Exactly solvable pieces for the spin-1/2 Heisenberg model on a planar tiling (3.5.3.5; 3.5.4.5; 4.5.4.5), J = (3/4, 1/4, 1)

Spins 1/2 sit on an infinite planar tiling with the polygons (3.5.3.5; 3.5.4.5; 4.5.4.5) around its vertices. Its 2D cell has five sites (A1, A2, B1, B2, C), and B2(1,0) is B2 shifted by (1,0) cells. Each cell's ten bonds form three symmetry classes:
class 1, J₁ = 3/4: A1–B1, A1–B2(1,0), A2–B1, A2–B2 (making chains)
class 2, J₂ = 1/4: B1–B2, B1–B2(1,0) (making chains)
class 3, J₃ = 1: A1–C(0,−1), A1–C(1,−1), A2–C, A2–C(−1,0) (making one-dimensional strands)
H = Σ J Sᵢ·Sⱼ counts each bond once, with ħ = 1. Bound the ground-state energy per site, e.

Decimal bounds are rounded outwards (lower ones down, upper ones up). Gaps and percentages come from the printed numbers.

Let cₖ be the mean of ⟨S·S⟩ over class k. The classes have 4/5, 2/5 and 4/5 bonds per site, so e = (3/5)c₁ + (1/10)c₂ + (4/5)c₃. An operator inequality on a small piece, averaged over its symmetry copies, constrains c₁, c₂ and c₃ in any state. Minimizing e under such constraints gives a lower bound. A piece's sites are numbered as listed, and a sum of spins shares its letter with its quantum number.

Single bonds allow −3/4 ≤ c₁, c₂, c₃ ≤ 1/4, so e ≥ −9/8, with the optimum c = (−3/4, −3/4, −3/4).

Stars.
(a) On the four-arm star {C, A2, A1(0,1), A2(1,0), A1(−1,1)}, K = S₂+S₃+S₄+S₅ and T = S₁+K give S₁·K = (1/2)T(T+1) − (1/2)K(K+1) − 3/8, with minimum −3/2 at (K, T) = (2, 3/2) (next −1 at (1, 1/2), then 0 at (0, 1/2)). Its four bonds of class 3 give 4c₃ ≥ −3/2, which the last optimum's −3 violates.
(b) The four-arm star {A1, B1, B2(1,0), C(0,−1), C(1,−1)} has the levels of (a). Its bonds 1–2, 1–3 (class 1) and 1–4, 1–5 (class 3) give 2c₁ + 2c₃ ≥ −3/2, which the last optimum's −3 violates.
(c) The four-arm star {B1, A1, A2, B2, B2(1,0)} has the levels of (a). Its bonds 1–2, 1–3 (class 1) and 1–4, 1–5 (class 2) give 2c₁ + 2c₂ ≥ −3/2, which the last optimum's −3 violates.
By (a), (b) and (c), e = (3/40)(4c₃) + (1/4)(2c₁ + 2c₃) + (1/20)(2c₁ + 2c₂) ≥ −9/80 − 3/8 − 3/40 = −9/16, now at c = (−3/8, −3/8, −3/8).

Simplices.
(d) On the triangle {A2, B1, B2}, T = S₁+S₂+S₃ gives S₁·S₂ + S₁·S₃ + S₂·S₃ = (1/2)T(T+1) − 9/8, with minimum −3/4 at T = 1/2 (next 3/4 at 3/2). Its bonds 1–2, 1–3 (class 1) and 2–3 (class 2) give 2c₁ + c₂ ≥ −3/4, which the last optimum's −9/8 violates.
By (a), (b) and (d), e = (1/10)(4c₃) + (1/5)(2c₁ + 2c₃) + (1/10)(2c₁ + c₂) ≥ −3/20 − 3/10 − 3/40 = −21/40, now at c = (−3/8, 0, −3/8).

Complete multipartite pieces gain nothing, as c = (−3/8, 0, −3/8) still satisfies the one inequality kept for these pieces: 4c₃ ≥ −2, from equal weights on the square {A1, A2(1,−1), C(0,−1), C(1,−1)} (opposite corners first).

Pieces with weighted inner bonds.
(e) On the 5-site piece {A1, C(0,−1), C(1,−1), B1, B2(1,0)}, K = S₄+S₅, L = S₂+S₃+K and T = S₁+L give 2S₁·L + S₄·S₅ = T(T+1) − L(L+1) + (1/2)K(K+1) − 3/2, with minimum −11/4 at (K, L, T) = (0, 1, 1/2) and (1, 2, 3/2) (next −7/4 at (1, 1, 1/2)). Its bonds 1–4, 1–5 (class 1), 4–5 (class 2) and 1–2, 1–3 (class 3), counted with their weights, give 4c₁ + c₂ + 4c₃ ≥ −11/4, which the last optimum's −3 violates.
By (a), (b) and (e), e = (1/20)(4c₃) + (1/10)(2c₁ + 2c₃) + (1/10)(4c₁ + c₂ + 4c₃) ≥ −3/40 − 3/20 − 11/40 = −1/2, now at c = (−3/8, 1/4, −3/8).

Trial states give upper bounds.
Put B1, B2 and C down and A1 and A2 up in every cell. Then 4 of 4, 0 of 2 and 4 of 4 bonds are antiparallel, so c = (−1/4, 1/4, −1/4) and e ≤ −13/40 = −0.325.
On each antiparallel bond, with i up and j down, now apply exp(−2iθ SˣᵢSʸⱼ), and write s = sin θ, u = cos θ. These gates commute, and a partner of spin S shortens a site's mean spin by u^(2S). Summing 2S over a site's partners gives m = 4 (A1, A2, C) and 2 (B1, B2). With g = uᵐ⁻¹, a gated bond's ⟨S·S⟩ is multiplied by gᵢgⱼ + s(gᵢ + gⱼ), and any other's by u^(2S) for each partner that its ends don't share:
  c₁ = −(1/4)u⁴ − (1/4)su − (1/4)su³
  c₂ = (1/4)u²
  c₃ = −(1/4)u⁶ − (1/2)su³
At s = 0.31, c ≈ (−0.3445, 0.2260, −0.3178) and e ≤ −0.4383.
Or isolate the bonds {A1, B1} and {A2, B2}, the square {C, C(1,0), A1(0,1), A2(1,0)} and the bond {B1(0,1), B2(0,1)}, repeated by (2,0) and (1,−1). Rotation-averaged ground states make all other bonds vanish. On {C, C(1,0), A1(0,1), A2(1,0)}, K = S₁+S₂, L = S₃+S₄ and T = K+L give K·L = (1/2)T(T+1) − (1/2)L(L+1) − (1/2)K(K+1), with minimum −2 at (K, L, T) = (1, 1, 0). So e ≤ (−2 × 9/16 − 2 − 3/16)/10 = −53/160 = −0.33125.

Each row keeps the pieces above it, except in the last column. Gaps run from the exact fractions above to the −0.4383 of the gated state, relative to its magnitude.
pieces added | inequalities kept for these pieces (the strongest for each left side) | e ≥ | gap | e ≥ from these and single bonds
single bonds | 6 | −1.1250 | 157% | −1.1250
stars | 9 | −0.5625 | 28% | −0.5625
simplices | 1 | −0.5250 | 20% | −0.8750
complete multipartite pieces | 1 | −0.5250 | 20% | −0.9250
pieces with weighted inner bonds | 12 | −0.5000 | 14% | −0.5750
The last column also rests on:
  for simplices, e = (1/5)(−c₂) + (4/5)c₃ + (3/10)(2c₁ + c₂) ≥ −1/20 − 3/5 − 9/40 = −7/8
  for complete multipartite pieces, e = (3/5)c₁ + (1/10)c₂ + (1/5)(4c₃) ≥ −9/20 − 3/40 − 2/5 = −37/40
  for pieces with weighted inner bonds, e = (1/20)(−c₂) + (1/5)c₃ + (3/20)(4c₁ + c₂ + 4c₃) ≥ −1/80 − 3/20 − 33/80 = −23/40
Of the inequalities kept in all rows together, 17 aren't printed above, as no bound in the table needs them.

So −0.5000 ≤ e ≤ −0.4383. The gated state leaves slack 0.2288 in (a), 0.1754 in (b) and 0.3268 in (e). Multiplied by 1/20, 1/10 and 1/10, that is 19%, 28% and 53% of the gap of 0.0617. With e ≤ −0.4383, single bonds and the lettered inequalities force −0.500 ≤ c₁ ≤ −0.158; c₂ ≥ −0.434; −0.375 ≤ c₃ ≤ −0.204.

Varying J₂ alone also uses:
  3c₁ + 4c₂ ≥ −9/4, from weights 2 (1–2, 1–3, 1–4) and 1 (3–4) on the tailed triangle {B1, B2, A1, B2(1,0)}
  6c₁ + 4c₂ ≥ −5/2, from weights 2 (1–2, 1–3, 1–4, 1–5) and 1 (2–3, 4–5) on the bow tie {B1, A1, B2(1,0), A2, B2}
The bound is then a broken line:
J₂ | optimal c | e ≥
0 to 3/8 | (−3/8, 1/4, −3/8) | −21/40 + (1/10)J₂
3/8 to 1 | (−1/4, −1/4, −3/8) | −9/20 − (1/10)J₂
1 to 2 | (−1/12, −1/2, −3/8) | −7/20 − (1/5)J₂